Is the CCSD density matrix that of any state? BeGeH₂ with Be–Ge at 2.4 Å, (4e, 6o)

The model geometry is Cs, with these bond lengths in Å: Be–Ge 2.04; each Ge–H 1.76. Angles: H1–Ge–H2 72°, H1–Ge–Be 47°. From there Be–Ge is set to 2.4 Å, the pieces moving rigidly. H is the Coulomb Hamiltonian of 4 electrons in the 6 natural orbitals of a ¹A′ CASSCF/cc-pVDZ solution, with 17 inner orbitals (12 a′, 5 a″) kept full. This finite model is defined by its integrals in double precision, and its lower bounds say nothing about the continuum.

Orbitals (Cs labels; main atomic weights; outer means beyond the valence shells):
1 (a′): on Ge; Ge 4s 65%, Ge 4p 27%
2 (a′): mixed; Be 2s 49%, Ge 4p 40%
3 (a′): nonbonding; Ge 4p 51%, Be 2s 25%
4 (a′): σ*(Ge–H); Ge 4p 38%, Be 2p 16%, non-valence 30%
5 (a′): partly outer
6 (a″): Be 2p

The determinant Φ with occupations |220000⟩ lies at −2091.0023 hartree. E is H's lowest singlet eigenvalue, in millihartree (mEh) from there, and −E will be called the correlation energy. Which positivity conditions do the CCSD moments break, and does that take the CCSD energy below E?

Energy bounds are rounded outwards (lower ones down, upper ones up), and the Hartree–Fock, MP2, CCSD and CCSD(T) energies towards E. The bounds' gaps, and the percentages that follow, come from the printed numbers.

⟨H⟩ is linear in the one- and two-electron density matrices (the moments), so its minimum under conditions that every state obeys is a lower bound, here certified in interval arithmetic. The minimizing moments are called the optimum. With annihilators a, occupations n = a†a and their total N, ⟨B†B⟩ ≥ 0 for any linear combination B of monomials aa (D), a†a† (Q) or a†a (G). For aaa (T1) or a†aa (T2), the three-electron terms cancel in ⟨B†B + BB†⟩ ≥ 0. The moments are spin-invariant, and obey the sum rules ⟨X(N − 4)⟩ = ⟨XS_z⟩ = 0 for X = 1 or a†a.

Full CI (65 ¹A′ functions) gives a state Ψ with the leading weights |220000⟩ 0.817, |202000⟩ 0.154, |020200⟩ 0.0058, |111100⟩ 0.0051, |200002⟩ 0.0049, |021010⟩ 0.0035. Ψ proves E ≤ −64.414 and is numerically exact, so a lower bound's gap to that is its own slack. MP2, CCSD (iterated from the CISD amplitudes) and CCSD(T) are floating-point values for the same H, on the restricted Hartree–Fock solution that Φ relaxes to. Its HOMO–LUMO gap is 0.26 hartree. In mEh from Φ, it lies at −1.260, MP2 at −35.024, CCSD at −63.148 and CCSD(T) at −64.135.

The CCSD moments are symmetrized matrix elements between its left (Λ) and right states. They obey the sum rules and give its energy, but since the two states differ, squares need not be positive. Like the optima, they are uncertified. In this selection, n with no arrow counts both spins, and S is an orbital's spin.
rounded mean of | Ψ | CCSD | DQG+T1+T2 | DQG
n₁ | 1.962 | 1.963 | 1.962 | 1.956
n₂ | 1.666 | 1.682 | 1.666 | 1.659
n₃ | 0.326 | 0.311 | 0.326 | 0.330
n₄ | 0.024 | 0.023 | 0.024 | 0.028
n₅ | 0.012 | 0.011 | 0.012 | 0.015
n₆ | 0.011 | 0.010 | 0.011 | 0.011
a†₃↑a†₃↓a₂↓a₂↑ | −0.359 | −0.352 | −0.359 | −0.362
a†₄↑a†₄↓a₁↓a₁↑ | −0.084 | −0.084 | −0.084 | −0.093
a†₆↑a†₆↓a₂↓a₂↑ | −0.065 | −0.065 | −0.065 | −0.065
S₂·S₄ | −0.004 | −0.004 | −0.004 | −0.003

An eigenvalue is the least value of a condition's mean square over B with coefficients of norm 1. For the CCSD moments:
condition | eigenvalue | its operator B
D | −0.00039 | 0.81 a₄↓a₄↑ + 0.42 a₅↓a₅↑ − 0.20 a₅↓a₃↑ + 0.20 a₅↑a₃↓ − 0.20 a₃↓a₃↑ + …
Q | −0.00003 | 0.61 a†₁↑a†₁↓ + 0.55 a†₁↑a†₂↓ − 0.55 a†₁↓a†₂↑ − 0.13 a†₂↑a†₂↓ + …
G | −0.00033 | 0.64 a†₁↑a₄↑ − 0.64 a†₁↓a₄↓ − 0.27 a†₂↑a₃↑ + 0.27 a†₂↓a₃↓ + …
T1 | −0.00019 | 0.84 a₅↑a₁↓a₁↑ + 0.34 a₄↑a₂↑a₁↓ − 0.25 a₄↓a₂↑a₁↑ + 0.22 a₃↑a₂↓a₂↑ − 0.15 a₅↑a₂↑a₁↓ + …
T2 | −0.00075 | 0.40 n₃↑a₂↑ + 0.38 n₃↓a₂↑ − 0.38 a†₄↓a₅↑a₁↓ − 0.36 a†₂↓a₃↓a₃↑ + 0.27 n₄↓a₂↑ + …

CCSD violates D, for example on orbitals 1 [on Ge], 2 [mixed], 3 [nonbonding] and 4 [σ*(Ge–H)]. Take B₁ = a₂↑a₁↑ and B₂ = a₄↑a₃↑.
rounded mean of | Ψ | CCSD
B₁†B₁ = n₁↑n₂↑ | 0.81840 | 0.82440
B₂†B₂ = n₃↑n₄↑ | 0.00274 | 0.00120
B₁†B₂ = a†₁↑a†₂↑a₄↑a₃↑ | −0.03191 | −0.03200
In the last column the cross term's size exceeds the Cauchy–Schwarz limit √(0.82440×0.00120) = 0.03145. For B = B₁ + 24B₂, ⟨B†B⟩ = 0.82440 + 576×0.00120 − 48×0.03200 = −0.02040, against 0.86496 in Ψ.

CCSD violates G, for example on orbitals 1 [on Ge], 2 [mixed], 3 [nonbonding] and 4 [σ*(Ge–H)]. Take B₁ = a†₄↑a₁↓, B₂ = a†₂↑a₃↓ and B₃ = a†₁↑a₄↓.
rounded mean of | Ψ | CCSD
B₁†B₁ = n₁↓(1−n₄↑) = n₁↓ − n₁↓n₄↑ | 0.97773 | 0.97883
B₂†B₂ = (1−n₂↑)n₃↓ = n₃↓ − n₂↑n₃↓ | 0.15830 | 0.15085
B₃†B₃ = (1−n₁↑)n₄↓ = n₄↓ − n₁↑n₄↓ | 0.00875 | 0.00888
B₁†B₂ = a†₁↓a₄↑a†₂↑a₃↓ = −a†₁↓a†₂↑a₄↑a₃↓ | 0.03535 | 0.03763
B₁†B₃ = a†₁↓a₄↑a†₁↑a₄↓ = −a†₁↑a†₁↓a₄↓a₄↑ | 0.08386 | 0.08433
B₂†B₃ = a†₃↓a₂↑a†₁↑a₄↓ = −a†₁↑a†₃↓a₄↓a₂↑ | 0.01755 | 0.01907
For B = 3B₁ + 4B₂ − 36B₃, the last column gives ⟨B†B⟩ = 9×0.97883 + 16×0.15085 + 1296×0.00888 + 24×0.03763 − 216×0.08433 − 288×0.01907 = −0.07277, against 0.35261 in Ψ.

CCSD violates T1, for example on orbitals 1 [on Ge], 2 [mixed], 3 [nonbonding], 4 [σ*(Ge–H)] and 5 [partly outer]. Take B₁ = a₅↑a₄↑a₃↑ and B₂ = a₅↑a₂↑a₁↑ (braces are anticommutators).
rounded mean of | Ψ | CCSD
{B₁†, B₁} = n₃↑n₄↑n₅↑ + (1−n₃↑)(1−n₄↑)(1−n₅↑) = 1 − n₃↑ − n₄↑ − n₅↑ + n₃↑n₄↑ + n₃↑n₅↑ + n₄↑n₅↑ | 0.82356 | 0.82960
{B₂†, B₂} = n₁↑n₂↑n₅↑ + (1−n₁↑)(1−n₂↑)(1−n₅↑) | 0.00285 | 0.00120
{B₁†, B₂} = [n₅↑ + (1−n₅↑)]a†₃↑a†₄↑a₂↑a₁↑ = a†₃↑a†₄↑a₂↑a₁↑ | −0.03191 | −0.03200
In the last column the cross term's size exceeds the Cauchy–Schwarz limit √(0.82960×0.00120) = 0.03155. For B = B₁ + 24B₂, ⟨B†B + BB†⟩ = 0.82960 + 576×0.00120 − 48×0.03200 = −0.01520, against 0.93348 in Ψ.

CCSD violates T2, for example on orbitals 1 [on Ge], 2 [mixed], 3 [nonbonding], 4 [σ*(Ge–H)] and 5 [partly outer]. Take B₁ = a†₁↓a₅↑a₄↑, B₂ = a†₃↓a₅↑a₂↑, B₃ = a†₄↓a₅↑a₁↑ and B₄ = a†₄↓a₄↑a₂↑.
rounded mean of | Ψ | CCSD
{B₁†, B₁} = (1−n₁↓)n₄↑n₅↑ + n₁↓(1−n₄↑)(1−n₅↑) = n₁↓ − n₁↓n₄↑ − n₁↓n₅↑ + n₄↑n₅↑ | 0.97742 | 0.97850
{B₂†, B₂} = n₂↑(1−n₃↓)n₅↑ + (1−n₂↑)n₃↓(1−n₅↑) | 0.15900 | 0.15283
{B₃†, B₃} = n₁↑(1−n₄↓)n₅↑ + (1−n₁↑)n₄↓(1−n₅↑) | 0.00897 | 0.00915
{B₄†, B₄} = n₂↑n₄↑(1−n₄↓) + (1−n₂↑)(1−n₄↑)n₄↓ | 0.00159 | 0.00113
{B₁†, B₂} = −[n₅↑ + (1−n₅↑)]a†₃↓a†₄↑a₂↑a₁↓ = −a†₃↓a†₄↑a₂↑a₁↓ | 0.03535 | 0.03763
{B₁†, B₃} = −[n₅↑ + (1−n₅↑)]a†₄↑a†₄↓a₁↓a₁↑ = −a†₄↑a†₄↓a₁↓a₁↑ | 0.08386 | 0.08433
{B₁†, B₄} = [n₄↑ + (1−n₄↑)]a†₄↓a†₅↑a₂↑a₁↓ = a†₄↓a†₅↑a₂↑a₁↓ | 0.02102 | 0.02009
{B₂†, B₃} = −[n₅↑ + (1−n₅↑)]a†₂↑a†₄↓a₃↓a₁↑ = −a†₂↑a†₄↓a₃↓a₁↑ | 0.01755 | 0.01907
{B₂†, B₄} = −[n₂↑ + (1−n₂↑)]a†₄↓a†₅↑a₄↑a₃↓ = −a†₄↓a†₅↑a₄↑a₃↓ | 0.00085 | 0.00086
{B₃†, B₄} = [(1−n₄↓) + n₄↓]a†₁↑a†₅↑a₄↑a₂↑ = a†₁↑a†₅↑a₄↑a₂↑ | 0.00208 | 0.00223
For B = 2B₁ + 3B₂ − 27B₃ + 17B₄, the last column gives ⟨B†B + BB†⟩ = 4×0.97850 + 9×0.15283 + 729×0.00915 + 289×0.00113 + 12×0.03763 − 108×0.08433 + 68×0.02009 − 162×0.01907 + 102×0.00086 − 918×0.00223 = −0.05233, against 0.47016 in Ψ.

The lower bounds L are:
conditions | L | gap over −E | seconds
DQ | −116.101 | 80% | 0.04
DQG | −66.876 | 3.8% | 0.1
DQG+T1 | −65.871 | 2.3% | 0.1
DQG+T1+T2 | −64.473 | 0.092% | 0.6
Each comes with an identity ⟨H⟩ − L = a sum of squares, which holds for any moments that obey the sum rules. Split by condition, the certificates found give, in mEh:
certificate | moments | D | Q | G | T1 | T2 | rounding | ⟨H⟩ − L
DQ | Ψ | 39.159 | 12.528 | – | – | – | 0.000 | 51.687
DQ | CCSD | 40.577 | 12.376 | – | – | – | 0.000 | 52.953
DQG | Ψ | 0.614 | 0.093 | 1.755 | – | – | 0.000 | 2.462
DQG | CCSD | 0.820 | 0.158 | 2.751 | – | – | −0.001 | 3.728
DQG+T1 | Ψ | 0.426 | 0.000 | 0.618 | 0.412 | – | 0.001 | 1.457
DQG+T1 | CCSD | 0.742 | 0.000 | 1.428 | 0.553 | – | 0.000 | 2.723
DQG+T1+T2 | Ψ | 0.001 | 0.000 | 0.000 | 0.001 | 0.056 | 0.001 | 0.059
DQG+T1+T2 | CCSD | 0.074 | 0.000 | 0.000 | 0.011 | 1.240 | 0.000 | 1.325

CCSD is at least 1.266 mEh above E (about 2.0% of −E), although no state has its moments. CCSD(T) is at least 0.279 mEh above E (about 0.43% of −E). MP2 is at least 29.390 mEh above E (about 46% of −E).